Glauber dynamics of the Ising ferromagnet on the Shastry–Sutherland lattice

Every site of the Shastry–Sutherland lattice (each site has 4 axial bonds and 1 diagonal bond) has a spin + or −. A configuration's weight has a factor 4/3 per axial bond with equal spins and 3/2 per diagonal bond with equal spins. At rate 1 each site is redrawn given the rest. Bound the generator's least nonzero decay rate Δ, for all large periodic systems whose sides are multiples of 6 cells.

All bounds and ranges are rounded outwards (lower limits down, upper ones up). The percentage width comes from the printed bounds.

Dobrushin's bound. A one-site difference between two coupled copies heals at rate 1. It spreads to a neighbour no faster than its influence, the total variation by which it changes that neighbour's law. So Δ ≥ 1 − Σ influence. Throughout, outside neighbours are treated as independent, even if shared or adjacent, which only adds cases. A site's law, as one neighbour (the partner) changes, with one row for each value of its odds:
other neighbours | odds +:− without the partner | P(+) if the partner is +, − | influence (decimals rounded up)
axial bond:
axial +++, diagonal + | 32:9 | 128/155, 8/11 | 168/1705
axial +++, diagonal − | 128:81 | 512/755, 32/59 | 0.1358
axial ++−, diagonal + | 2:1 | 8/11, 3/5 | 7/55
axial ++−, diagonal − | 8:9 | 32/59, 2/5 | 42/295
axial +−−, diagonal + | 9:8 | 3/5, 27/59 | 42/295
axial +−−, diagonal − | 1:2 | 2/5, 3/11 | 7/55
axial −−−, diagonal + | 81:128 | 27/59, 243/755 | 0.1358
axial −−−, diagonal − | 9:32 | 3/11, 27/155 | 168/1705
diagonal bond:
axial ++++ | 256:81 | 128/155, 512/755 | 0.1477
axial +++− | 16:9 | 8/11, 32/59 | 120/649
axial ++−− | 1:1 | 3/5, 2/5 | 1/5
axial +−−− | 9:16 | 27/59, 3/11 | 120/649
axial −−−− | 81:256 | 243/755, 27/155 | 0.1477
Here 1 − (4·42/295 + 1·1/5) gives Δ ≥ 68/295.

Pairs. Minus the generator is a sum H of projectors hₓ = 1 − (conditional average over site x), which commute unless adjacent, so H² ≥ H + Σ{h,h′} over bonds. Also {h,h′} ≥ −c(h + h′), with c the two sites' maximal correlation given the rest. The largest distinct values:
bond | their odds without each other | joint weights | c²
axial | 8:9, 8:9 | [[64,54], [54,81]] | 2268²/(118·135·118·135) = 1764/87025
diagonal | 1:1, 1:1 | [[3,2], [2,3]] | 5²/(5·5·5·5) = 1/25
So the largest c on each bond equals the largest influence, and this gains nothing on Dobrushin.

The coefficient of h may depend on the other sites, which h leaves alone. An exact check shows {h,h′} + ah + a′h′ ≥ 0 with these a, listed by the site's odds without its partner, for partner +, −:
axial bond: 32:9 → 0.127, 0.092; 128:81 → 0.15, 0.128; 81:128 → 0.128, 0.15; 2:1 → 0.142, 0.121; 8:9 → 0.143, 0.143; 9:8 → 0.143, 0.143; 9:32 → 0.092, 0.127; 1:2 → 0.121, 0.142
diagonal bond: 256:81 → 0.219, 0.13; 16:9 → 0.212, 0.172; 81:256 → 0.13, 0.219; 1:1 → 0.201, 0.201; 9:16 → 0.172, 0.212
Over its bonds, a site's a add up, for example, to 0.092 + 3·0.142 + 0.212 = 0.73 amid axial +++−, diagonal +; 2·0.121 + 2·0.143 + 0.201 = 0.729 amid axial ++−−, diagonal +; 4·0.15 + 0.13 = 0.73 amid axial ++++, diagonal −; 0.128 + 3·0.143 + 0.172 = 0.729 amid axial +++−, diagonal −; 2·0.143 + 2·0.121 + 0.201 = 0.729 amid axial ++−−, diagonal −; 0.128 + 3·0.143 + 0.172 = 0.729 amid axial +−−−, diagonal +; 0.092 + 3·0.142 + 0.212 = 0.73 amid axial +−−−, diagonal −. The largest possible sum is 0.73, so Δ ≥ 0.27.

Clusters. A semidefinite program shares the products in H² among the bonds and the connected sets of k sites, so that each set's Σb{h,h′} + Σah is ≥ 0 for every boundary. Then Δ ≥ 1 − Σa, summed over the sets that contain a site.
k | shapes | boundary cases | Δ ≥ (each a constant) | Δ ≥ (each a depends on the neighbours) | unknowns in the latter | seconds
2 | 2 | 51 | 0.230 | 0.273 | 26 | 0.08
3 | 3 | 487 | 0.258 | 0.290 | 143 | 1
Without the positive products of non-neighbours, k = 3 gives 0.290.

Upper bound. Δ ≤ ⟨H²⟩/⟨H⟩ for any test function. Take Σεₓuₓ, with u = 1, −1 on +, − and ε of one sign. With dₓ = hₓuₓ, the ratio is 1 + 2Σ_bonds Re(ε*ε′)⟨dd′⟩/Σ_sites |ε|²⟨d²⟩. Each average lies between its extremes over all boundary conditions of a surrounding patch:
patch | ⟨d²⟩ | ⟨dd′⟩ axial | ⟨dd′⟩ diagonal | Δ ≤
9 sites (0.02 s) | 0.817 to 0.88 | −0.115 to −0.1 | −0.166 to −0.144 | 0.382
14 sites (0.05 s) | 0.84 to 0.872 | −0.113 to −0.104 | −0.161 to −0.15 | 0.351
20 sites (0.9 s) | 0.855 to 0.866 | −0.111 to −0.107 | −0.159 to −0.156 | 0.326
Per cell, the last is 1 + (−16·0.107 − 4·0.156)/(4·0.866). So 0.290 ≤ Δ ≤ 0.326, a width of 11% of the upper bound.